A Landau-level droplet of ten bosons at L = 26 with Coulomb repulsion: bounds from smaller clusters

Ten bosons in the plane are restricted to one Landau level, with orbitals of angular momentum 0, 1, 2, … and total angular momentum L = 26, which leaves 1,761 states. A pair of relative angular momentum m (even) has the energy V_m = (2m − 1)!!/(2m)!!, which is 1/r in the lowest level, scaled. Bound the least interaction energy E.

Bounds are rounded outwards (lower ones down, upper ones up), the certificate's constant down, and the first term of each S(x) up. Gaps come from the printed numbers.

The energy is Σ V_m n_m, where n_m ≥ 0 is the mean number of pairs with that m, so conditions on the n_m bound it from below. The m of the 45 pairs sum to 10/2 times the part of L that isn't in the centre of mass, so Σ m n_m ≤ 10·26/2 = 130, a mean m ≤ 26/9. The optimum, on the convex hull of V_m, is n₂ = 25 and n₄ = 20, with V₂ = 3/8 and V₄ = 35/128, so E ≥ 25·(3/8) + 20·(35/128) → 14.84.

The guiding-centre structure factor at wave number √x is a mean square. Averaged over directions, that says S(x) = 5 exp(x/2) + Σ n_m L_m(x) ≥ 0, with Laguerre's L_m. With the first term rounded up, that optimum has S(1.2) ≈ 9.12 + 25·(−0.680) + 20·(−0.546) ≈ −18.8. Imposing it at 19 points up to x = 5 gives 19.34, at n₀ ≈ 7.13, n₂ ≈ 24.74, n₆ ≈ 12.26 and n₈ ≈ 0.873 (rounded afterwards). The rounded certificate is V_m ≥ 0.705 − 0.0754 m + 0.117 L_m(1) + 0.178 L_m(1.2) for m = 0, 2, …, 26, so E ≥ 45·0.705 − 0.0754·130 − 0.117·8.25 − 0.178·9.12 ≥ 19.33. The unrounded certificate, which isn't printed, proves the stronger 19.34.

Clusters give another bound. Let e_k(M) be the least energy of k particles with angular momentum M. Any k of the ten have the same energy per pair as the whole, and a mean internal M ≤ 26(k − 1)/9, so the lower convex hull of e_k over all M ≤ 26 bounds that energy. Only M near the mean are listed, but the hull also takes in the others, bounded by diagonalization or by the hull for k − 1.
k = 3, mean M ≤ 52/9: for M = 1 to 10, e₃ ≥ 3, 2.0625, 1.5937, 1.5937, 1.5395, 0.9897, 0.9897, 0.9259, 0.8102, 0.8102. The one internal state at M = 3 has (3 V₀ + 9 V₂)/4. The hull rests on M = 3 and 6, so E ≥ (45/3)·[(2/27)·1.5937 + (25/27)·0.9897] ≥ 15.51.
k = 4, mean M ≤ 26/3: for M = 4 to 13, e₄ ≥ 3.4999, 3.4999, 2.9901, 2.8753, 2.4446, 2.4446, 2.3707, 2.3125, 1.8092, 1.8092. The hull rests on M = 8 and 12, so E ≥ (45/6)·[(5/6)·2.4446 + (1/6)·1.8092] ≥ 17.54.
k = 5, mean M ≤ 104/9: for M = 7 to 16, e₅ ≥ 5.738, 5.028, 4.8664, 4.5121, 4.5121, 4.048, 4.0299, 3.8939, 3.4908, 3.4728. The hull rests on M = 10 and 12, so E ≥ (45/10)·[(2/9)·4.5121 + (7/9)·4.048] ≥ 18.68.
k = 6, mean M ≤ 130/9: for M = 10 to 19, e₆ ≥ 7.7166, 7.596, 7.0676, 7.0676, 6.632, 6.2516, 6.1645, 6.0656, 5.7371, 5.728. The hull rests on M = 12 and 15, so E ≥ (45/15)·[(5/27)·7.0676 + (22/27)·6.2516] ≥ 19.20.
k = 7, mean M ≤ 52/3: for M = 13 to 22, e₇ ≥ 10.8929, 10.2357, 9.9086, 9.8087, 9.428, 8.977, 8.8629, 8.5519, 8.4462, 8.1298. The hull rests on M = 15 and 18, so E ≥ (45/21)·[(2/9)·9.9086 + (7/9)·8.977] ≥ 19.68.
k = 8, mean M ≤ 182/9: for M = 16 to 25, e₈ ≥ 13.9843, 13.729, 13.1676, 13.0999, 12.5822, 12.2357, 12.1084, 11.7821, 11.3752, 11.3752. The hull rests on M = 18 and 21, so E ≥ (45/28)·[(7/27)·13.1676 + (20/27)·12.2357] ≥ 20.05.

From above, the best single configuration, in the orbitals 0³ 3⁶ 8¹ (exponents are occupations), has n₀, n₂, …, n₁₄ ≈ 13.18, 17.83, 5.87, 5.75, 0.17, 2.20, 0, 0 and, from all its unrounded n_m, E ≤ 23.19. Diagonalization gives 9.53, 20.09, 4.73, 7.89, 2.16, 0.44, 0.15, 0.01 and E ≤ 20.67.
bound | largest matrix | E ≥ | gap/20.67 | time
pairs | 1 | 14.84 | 28% | –
pairs and S(x) | 1 | 19.34 | 6.4% | 4 ms
k = 3 | 14 | 15.51 | 25% | 7 ms
k = 4 | 39 | 17.54 | 15% | 8 ms
k = 5 | 119 | 18.68 | 9.6% | 10 ms
k = 6 | 454 | 19.20 | 7.1% | 80 ms
k = 7 | 1009 | 19.68 | 4.8% | 0.6 s
k = 8 | 1090 | 20.05 | 3.0% | 0.7 s

For L = 23 to 28, the best of these methods, rerun at each L (reaching k = 8, 8, 8, 8, 8 and 7, with clusters capped at 1,600 states), put E in [21.23, 21.77], [20.82, 21.23], [20.44, 21.09], [20.05, 20.67], [19.66, 20.12], [18.92, 19.76].